Ten strictly correlated electrons in a harmonic dot

In the continuous plane, ten electrons have the angle-averaged density ρ of oscillator orbitals of unit length, with four internal states. By radial nodes and angular momentum, the occupations are 4 in (0, 0) and 6 in (0, 1). Pairs at distance d repel with w = 1/d. V is the least mean repulsion of any plan, a joint distribution of the 10 positions with density ρ.

Bounds on V and on integrals are rounded outwards (lower ones down, upper ones up), and percentages come from the printed numbers unless stated otherwise. The tangent's constant term is rounded down.

For a closed-form bound, project each position stereographically to a unit vector X in three dimensions, with r = 1 on the equator. Then 1/d = cc′/|X − X′| for c² = 2/(1 + r²). By its tangent in |X − X′|² near 1.5², 1/|X − X′| is at least 0.7037 + 0.2963 X·X′. The pair sums are squares of Σc and ΣcX less self-terms, and a mean square is at least the squared mean. With ∫ρc ≥ 9.557, ∫ρc² ≤ 9.616 and |∫ρcX| ≥ 0.56, this gives V ≥ ½[0.7037(9.557² − 9.616) + 0.2963(0.56² − 9.616)] ≥ 27.3.

Upper bounds. The mean number N(r) within r is 1, 2, … at r = 0.490, 0.688, 0.844, 0.984, 1.12, 1.26, 1.41, 1.59, 1.85. Cut ρ into 2000 thin annuli of equal weight, deal them into 200 equally likely configurations, optimize each one's angles and rotate it at random. Placing electrons at N(r) = t, 1 + t, 2 + t, … for 0 < t < 1 gives V ≤ 30.477, the zigzag t, 2 − t, 2 + t, 4 − t, 4 + t, … gives 30.401, and annealing the deal gives 30.368 (4 s).

Lower bounds. Suppose w ≥ g = u(r) + u(r′) + Σ_{l≤L} K_l(r, r′) cos lθ at all radii and mutual angles θ, where each kernel K_l is positive semidefinite. Summed over all pairs and self-pairs, its term is a sum of squared multipole moments, which average at least those of ρ (zero for l > 0). So V ≥ 9∫ρu + ½∬ρρK₀ − ½Σ∫ρK_l(r, r). A semidefinite program finds g in 18 radial splines, and interval arithmetic checks it everywhere, lowering it slightly where needed. Gaps to the best plan are relative to its repulsion:
L | unknowns | V ≥ | gap | time | g at r = r′ = 1.1
0 | 171 | 21.679 | 29% | 2 s | 0.455
1 | 342 | 27.445 | 9.6% | 3 s | 0.638 + 0.259 cos θ
2 | 513 | 29.396 | 3.2% | 4 s | 0.746 + 0.416 cos θ + 0.125 cos 2θ
3 | 684 | 30.098 | 0.89% | 5 s | 0.814 + 0.517 cos θ + 0.201 cos 2θ + 0.063 cos 3θ
4 | 855 | 30.297 | 0.23% | 8 s | 0.853 + 0.575 cos θ + 0.247 cos 2θ + 0.096 cos 3θ + 0.027 cos 4θ
6 | 1197 | 30.332 | 0.12% | 15 s | 0.872 + 0.607 cos θ + 0.273 cos 2θ + 0.117 cos 3θ + 0.041 cos 4θ + 0.009 cos 5θ
8 | 1539 | 30.333 | 0.12% | 21 s | 0.872 + 0.607 cos θ + 0.273 cos 2θ + 0.117 cos 3θ + 0.041 cos 4θ + 0.009 cos 5θ
Terms of g under 0.0005 in size are left out.

So 30.333 ≤ V ≤ 30.368. What follows is uncertified. In the best plan, multipole fluctuations account for 6% of the unrounded gap (l = 0), 7% (l = 1), 13% (l = 2), 7% (l = 3), 5% (l = 4) and 3% (l = 5). The rest is any other l, w − g on the plan's pairs, and discretization.

The bound's derivative approximates the Kantorovich potential v = δV/δρ; a trap −v would balance the repulsion. The last three columns are averages over the best plan, for an electron at r and for the count within r:
r | N(r) | ρ | v − v(2.3) | r² × outward force | distance to nearest neighbour | count's variance
0.22 | 0.20 | 1.3 | 4.93 | 0.04 | 0.88 | 0.16
0.38 | 0.59 | 1.3 | 4.77 | 0.18 | 0.91 | 0.24
0.61 | 1.57 | 1.4 | 4.40 | 0.78 | 0.89 | 0.25
0.78 | 2.57 | 1.3 | 4.01 | 1.61 | 0.89 | 0.34
0.92 | 3.53 | 1.2 | 3.62 | 2.57 | 0.90 | 0.29
1.1 | 4.85 | 1.1 | 3.06 | 3.89 | 0.90 | 0.60
1.2 | 5.58 | 0.95 | 2.74 | 4.70 | 0.95 | 0.60
1.3 | 6.28 | 0.83 | 2.41 | 5.39 | 0.97 | 0.66
1.5 | 7.52 | 0.59 | 1.80 | 6.48 | 1.1 | 0.25
1.7 | 8.48 | 0.38 | 1.25 | 7.37 | 1.2 | 0.32
2 | 9.38 | 0.16 | 0.554 | 8.18 | 1.3 | 0.24
2.3 | 9.79 | 0.057 | 0 | 8.57 | 1.6 | 0.17

How closely the rounded series for g follow w at r = r′ = 1.1 (rounded and not yet lowered, they can slightly exceed it):
θ | w | L = 1 | L = 2 | L = 4 | L = 8
15° | 3.482 | 0.888 | 1.256 | 1.704 | 1.800
30° | 1.756 | 0.862 | 1.169 | 1.461 | 1.506
45° | 1.188 | 0.821 | 1.040 | 1.165 | 1.171
60° | 0.909 | 0.768 | 0.892 | 0.908 | 0.906
75° | 0.747 | 0.705 | 0.745 | 0.734 | 0.739
90° | 0.643 | 0.638 | 0.621 | 0.633 | 0.640
105° | 0.573 | 0.571 | 0.530 | 0.572 | 0.573
120° | 0.525 | 0.509 | 0.476 | 0.525 | 0.524
150° | 0.471 | 0.414 | 0.448 | 0.465 | 0.470
180° | 0.455 | 0.379 | 0.455 | 0.456 | 0.453

Each program's dual is a relaxed pair distribution. In any plan 10 + 2⟨Σ_{i<j} cos lθ⟩ is a mean square, but these distributions need to keep it nonnegative only for l ≤ L:
l | L = 1 | L = 2 | L = 4 | L = 8 | plan
1 | 0.4 | 0.1 | 0.2 | 0.2 | 0.1
2 | −75 | 1.8 | 0.2 | 0.2 | 0.5
3 | 36 | −64 | 4 | 4 | 4
4 | 81 | 45 | 2.8 | 4 | 1.8
5 | −29 | 14 | −26 | 0.8 | 1.0
6 | −43 | 58 | 59 | 16 | 5

Some of the plan's configurations, as radii and angles from the outermost, with their repulsion before rounding:
2.1 at 0°, 1.8 at 140°, 1.5 at 215°, 1.4 at 288°, 1.1 at 41°, 1.0 at 97°, 0.84 at 336°, 0.82 at 169°, 0.71 at 250°, 0.16 at 68°: repulsion 30.0
2.6 at 0°, 1.6 at 137°, 1.5 at 72°, 1.3 at 226°, 1.2 at 278°, 1.0 at 330°, 0.89 at 179°, 0.84 at 27°, 0.63 at 106°, 0.27 at 266°: repulsion 29.9
2.3 at 0°, 1.6 at 128°, 1.4 at 66°, 1.3 at 219°, 1.3 at 271°, 1.0 at 322°, 0.93 at 171°, 0.77 at 20°, 0.58 at 103°, 0.35 at 253°: repulsion 30.4
1.8 at 0°, 1.8 at 117°, 1.4 at 265°, 1.4 at 212°, 1.3 at 59°, 1.0 at 164°, 1.0 at 313°, 0.62 at 11°, 0.61 at 106°, 0.41 at 239°: repulsion 30.8
1.9 at 0°, 1.6 at 107°, 1.6 at 258°, 1.2 at 207°, 1.2 at 55°, 1.1 at 157°, 1.1 at 307°, 0.65 at 2°, 0.50 at 108°, 0.47 at 249°: repulsion 30.8